An image state outside a metal in a pressing field and a parallel magnetic field

The image charge is 1, and its plane lies β = 1 behind the wall, so v = 0.25/(z + 1). In atomic units H = −½ d²/dz² + V on the continuum z > 0, with a hard wall at 0 and V = −v + 0.001z + 0.0008z², for B = 0.04 and an orbit centred on the wall. Enclose E, the lowest level.

Bounds are rounded outwards (lower ones down, upper ones up), and coefficients so as to lower each tangent and raise the parabola. Gaps and percentages come from the printed numbers.

Near 0, v ≈ 0.25 − 0.25z, and far out v ≈ 0.25/z − 0.25/z². Since V ≥ −0.25/z, the Coulomb level with no nodes, n = 1, gives E ≥ −0.25²/(2·1²) = −1/32. V is convex in 1/z, so it lies above its tangent at z = 3.9, 0.03389 − 0.2685/z. Hence E ≥ 0.03389 − 0.2685²/(2·1²) ≥ −0.00216. V is concave in z², so it lies below the parabola −0.05463 + 0.001522z² that touches at z = 5.2. Its frequency is ω = √0.003044, so E ≤ −0.05463 + 1.5ω ≤ 0.02813.

The positive function ψ = z (z + 18)^(18) exp(−1.074z) has
  Hψ/ψ = V − 0.576738 + 0.074/z + 20.332/(z + 18) − 153/(z + 18)².
Interval arithmetic shows that this exceeds 0.0157 everywhere, so by Barta's theorem E does too.
Some values, each from the unrounded v:
z | z·v | V | tangent | parabola | Hψ/ψ
0.1 | 0.0227 | −0.227 | −2.65 | −0.0546 | 0.592
0.5 | 0.0833 | −0.166 | −0.503 | −0.0542 | 0.0573
1 | 0.125 | −0.123 | −0.235 | −0.0531 | 0.0203
2 | 0.167 | −0.0781 | −0.100 | −0.0485 | 0.0162
4 | 0.200 | −0.0332 | −0.0332 | −0.0303 | 0.0166
5 | 0.208 | −0.0167 | −0.0198 | −0.0166 | 0.0162
7 | 0.219 | 0.0150 | −0.00447 | 0.0199 | 0.0173
10 | 0.227 | 0.0673 | 0.00704 | 0.0976 | 0.0289
20 | 0.238 | 0.328 | 0.0205 | 0.554 | 0.184

Temple's E ≥ ⟨H⟩ − variance/(ρ − ⟨H⟩) needs a floor ρ under all but one level. The tangent at z = 6.4, with n = 2, gives 0.1065 − 0.6474²/(2·2²) ≥ 0.0541. Counting nodes in a staircase below V gives ρ = 0.1096. The trial φ = z (1 + 0.45z)exp(−0.45z) has Hφ = z (0.30375 − 0.0455625z)exp(−0.45z) + Vφ, so ⟨H⟩ ≈ 0.04339 − 0.05202 + 0.00476 + 0.02286 = 0.01899, the first term being kinetic, with variance 2.54e-4. Subtracting 2.54e-4/0.0906 gives E ≥ 0.0161.

Lehmann's and Ritz's bounds from z (1 + αz)exp(−αz), with a geometric sequence of α chosen afresh in each row. The moments (uncertified) are Ritz's, and the variance is that of the mixture with the highest Temple bound. Gaps are relative to the last ⟨v⟩.
functions | first α | ratio | ⟨z⟩ | ⟨v⟩ | variance | lower | upper | gap/⟨v⟩ | seconds, given the α
1 | 0.45 | – | 4.76 | 0.0520 | 2.5e-4 | 0.0161 | 0.0190 | 0.057 | 0.01
2 | 0.54 | 1.2 | 4.71 | 0.0514 | 9.8e-5 | 0.01714 | 0.01807 | 0.018 | 0.01
3 | 0.63 | 1.2 | 4.67 | 0.0514 | 5.2e-5 | 0.01755 | 0.01786 | 0.0061 | 0.02
5 | 0.5 | 1.2 | 4.70 | 0.0512 | 5.6e-6 | 0.017753 | 0.017779 | 5.1e-4 | 0.02
8 | 0.4 | 1.2 | 4.70 | 0.0512 | 6.3e-7 | 0.0177737 | 0.0177755 | 3.5e-5 | 0.03
12 | 0.3 | 1.2 | 4.70 | 0.0512 | 5.5e-9 | 0.017775059 | 0.017775111 | 1.0e-6 | 0.05

So 0.017775059 ≤ E ≤ 0.017775111. Half of the variance comes from z < 5.8 with one function, and from z < 9.5 with 12. Relative to ⟨v⟩, the earlier lower bounds fall short of the best upper one by 95.8% (Coulomb), 39% (tangent) and 4.1% (Barta).

Varying the pressing field:
the pressing field | tangent | parabola | lower | upper
0.00035 | −0.00465 | 0.02474 | 0.014700 | 0.014703
0.0007 | −0.0033 | 0.02656 | 0.016360 | 0.016363
0.001 | −0.00216 | 0.02813 | 0.017775 | 0.017776
0.0014 | −0.0007 | 0.0302 | 0.019645 | 0.019648
0.0028 | 0.0046 | 0.03736 | 0.026085 | 0.026088